The 4fσ level of CaH²⁰⁺ at R = 0.6 bohr

An electron in ℝ³ has H = −½Δ − 20/r_A − 1/r_B in atomic units, with A and B fixed 0.6 apart. In ξ = (r_A+r_B)/0.6 and η = (r_B−r_A)/0.6, 4fσ has axial angular momentum m = 0, no node in ξ and 3 nodes in η. We enclose the 4fσ eigenvalue E.

Bounds are rounded outwards (lower ones down, upper ones up). Gaps and percentages come from the printed numbers, unless stated otherwise.

At R = 0 the level is the 4f state of charge 21, at −441/32. 1sσ, 2pσ, 3dσ and 4fσ never cross, so at large R they end at −200 (n = 1 on A), −50 (n = 2 on A), −200/9 (n = 3 on A) and −25/2 (n = 4 on A), 4fσ with parabolic numbers n₁ = 0, n₂ = 3. The united-atom series −441/32 − (7/8)R² estimates −14.10, without proof.

With E = −(50/9)p², 2r_Ar_B(H−E) splits into
X = −∂(ξ²−1)∂ + p²(ξ²−1) − 12.6ξ on ξ > 1 and Y = −∂(1−η²)∂ + p²(1−η²) − 11.4η on |η| < 1.
Let α be X's lowest eigenvalue, and β Y's fourth. Both grow with p, and they cancel at the p of 4fσ. So any p and λ with α ≥ λ ≥ −β prove E ≥ −(50/9)p², and the reverse inequalities prove the reverse.

For a lower bound take p = 1.61 and λ = −14.67, and put ν = 12.6/2p = 90/23 and x = 3.22(ξ−1). Expand in Laguerre functions, f = e^(−x/2) Σ cₖLₖ(x). X is the diagonal 6.44(k+1/2) − ν(ν−1) − 12.6, plus D†D with D = x d/dx + x/2 − 67/23. D†D is a sum of squares that link neighbouring k. Dropping the squares that reach k ≥ 3 can only lower X + 14.67. It leaves a diagonal tail ≥ 13.2 and this form, exact in the proof and rounded here:
−6.109c₀² + 0.3311c₁² + 6.771c₂² + (2.913c₀ + c₁)² + (1.913c₁ + 2c₂)².
Gaussian elimination, here and below on the exact form, gives the pivots 2.38 (c₀), 1.42 (c₁), 0.468 (c₂). Each negative one counts an eigenvalue under λ, and with no negative pivot, α ≥ −14.67.

On series Σ (2l+1)uₗPₗ(η) of Legendre polynomials, Y − 14.67 has the form Σ [(2l+1)(l²+l−26.07)uₗ² + 11.4(l+1)(uₗ−uₗ₊₁)² + 2.5921(l+1)(l+2)(uₗ−uₗ₊₂)²/(2l+3)]. Dropping the squares that reach l ≥ 7 leaves a tail ≥ 29.93 and this symmetric 7×7 band matrix:
l | diagonal | to l+1 | to l+2 | pivot
0 | −12.94 | −11.4 | −1.728 | −12.9
1 | −34.90 | −22.8 | −3.111 | −24.9
2 | −37.18 | −34.2 | −4.444 | −18.7
3 | −9.819 | −45.6 | −5.760 | 43.7
4 | 59.48 | −57 | −7.069 | 27.3
5 | 174.4 | −68.4 | – | 32.5
6 | 282.6 | – | – | 60.8
With 3 negative pivots, β ≥ 14.67 and E ≥ −(50/9)(1.61)² ≥ −14.41.

For an upper bound keep every square, but set the coefficients with k ≥ 3 or l ≥ 7 to zero, which can only raise α and β. At p = 1.595, λ = −14.75 and ν = 1260/319, X + 14.75 gives
−6.311c₀² + 0.06858c₁² + 6.449c₂² + (2.950c₀ + c₁)² + (1.950c₁ + 2c₂)² + (0.9498c₂)²,
which is about −0.75 at (c₀, c₁, c₂) = (4, −3, 1), so α < −14.75. Y − 14.75 gives Σ [(2l+1)(l²+l−26.15)uₗ² + 11.4(l+1)(uₗ−uₗ₊₁)² + 2.544025(l+1)(l+2)(uₗ−uₗ₊₂)²/(2l+3)]:
l | diagonal | to l+1 | to l+2 | pivot
0 | −13.05 | −11.4 | −1.696 | −13.1
1 | −35.20 | −22.8 | −3.053 | −25.2
2 | −37.69 | −34.2 | −4.361 | −19.5
3 | −10.54 | −45.6 | −5.653 | 41.2
4 | 58.55 | −57 | −6.938 | 23.5
5 | 181.6 | −68.4 | – | 15.8
6 | 370.7 | – | – | −107
With 4 negative pivots, β < 14.75 and E < −14.13.

Keeping N Laguerre and L Legendre terms, and tuning p, gives these bounds on E. The spreads are the distances between the two bounds on α, and on β, at the true p.
N | L | α spread | β spread | lower | upper | gap/(−E) | time
0 | 0 | – | – | −202 | none | – | 5 ms
2 | 5 | 2 | 2 | −17.2 | −12.6 | 32% | 7 ms
3 | 7 | 0.04 | 0.05 | −14.34 | −14.20 | 0.98% | 7 ms
4 | 9 | 3×10⁻⁶ | 0.0001 | −14.23464 | −14.23450 | 0.00098% | 7 ms
4 | 11 | 3×10⁻⁶ | 3×10⁻⁸ | −14.2345178 | −14.2345136 | 3.0×10⁻⁵% | 8 ms
5 | 11 | 4×10⁻⁸ | 3×10⁻⁸ | −14.23451553 | −14.23451542 | 7.7×10⁻⁷% | 7 ms
The first row, with no squares, solves 2p + 6.3/p − 39.69/p² = 12. With long cuts but one whole group of squares omitted, the bound is −65.1 without 11.4(1−η) (357% too low), −22.3 without D†D (57% too low) and −16.2 without p²(1−η²) (14% too low). The estimate −14.10 was 0.94% too high.

Uncertified, the eigenfunctions of X and Y for 4fσ have ⟨ξ⟩ = 2.080, ⟨ξ²⟩ = 4.877, ⟨η⟩ = −0.289 and ⟨η²⟩ = 0.566. So ⟨1/r_A⟩ = (10/3)(2.080 − 0.289)/(4.877 − 0.566) = 1.38, ⟨1/r_B⟩ = (10/3)(2.080 + 0.289)/(4.877 − 0.566) = 1.83. Their unrounded values give ⟨−½Δ⟩ = 15.3 and, by the virial theorem, dE/dR = −1.8.

Going through the united atom's n = 4 shell, cuts that reach a gap of 0.01% before rounding give:
level | ξ, η nodes | p | N | L | E
4sσ | 3, 0 | 1.5 | 5 | 7 | [−13.173, −13.171]
4pσ | 2, 1 | 1.6 | 4 | 8 | [−13.406, −13.405]
4pπ | 2, 0 | 1.5 | 5 | 6 | [−13.270, −13.268]
4dσ | 1, 2 | 1.6 | 4 | 8 | [−14.000, −13.998]
4dπ | 1, 1 | 1.6 | 4 | 7 | [−13.579, −13.577]
4dδ | 1, 0 | 1.6 | 3 | 6 | [−13.392, −13.391]
4fσ | 0, 3 | 1.6 | 4 | 9 | [−14.235, −14.234]
4fπ | 0, 2 | 1.6 | 4 | 8 | [−13.920, −13.919]
4fδ | 0, 1 | 1.6 | 3 | 7 | [−13.681, −13.680]
4fφ | 0, 0 | 1.6 | 3 | 5 | [−13.517, −13.515]
This proves 4fσ < 4dσ < 4fπ < 4fδ < 4dπ < 4fφ < 4pσ < 4dδ < 4pπ < 4sσ.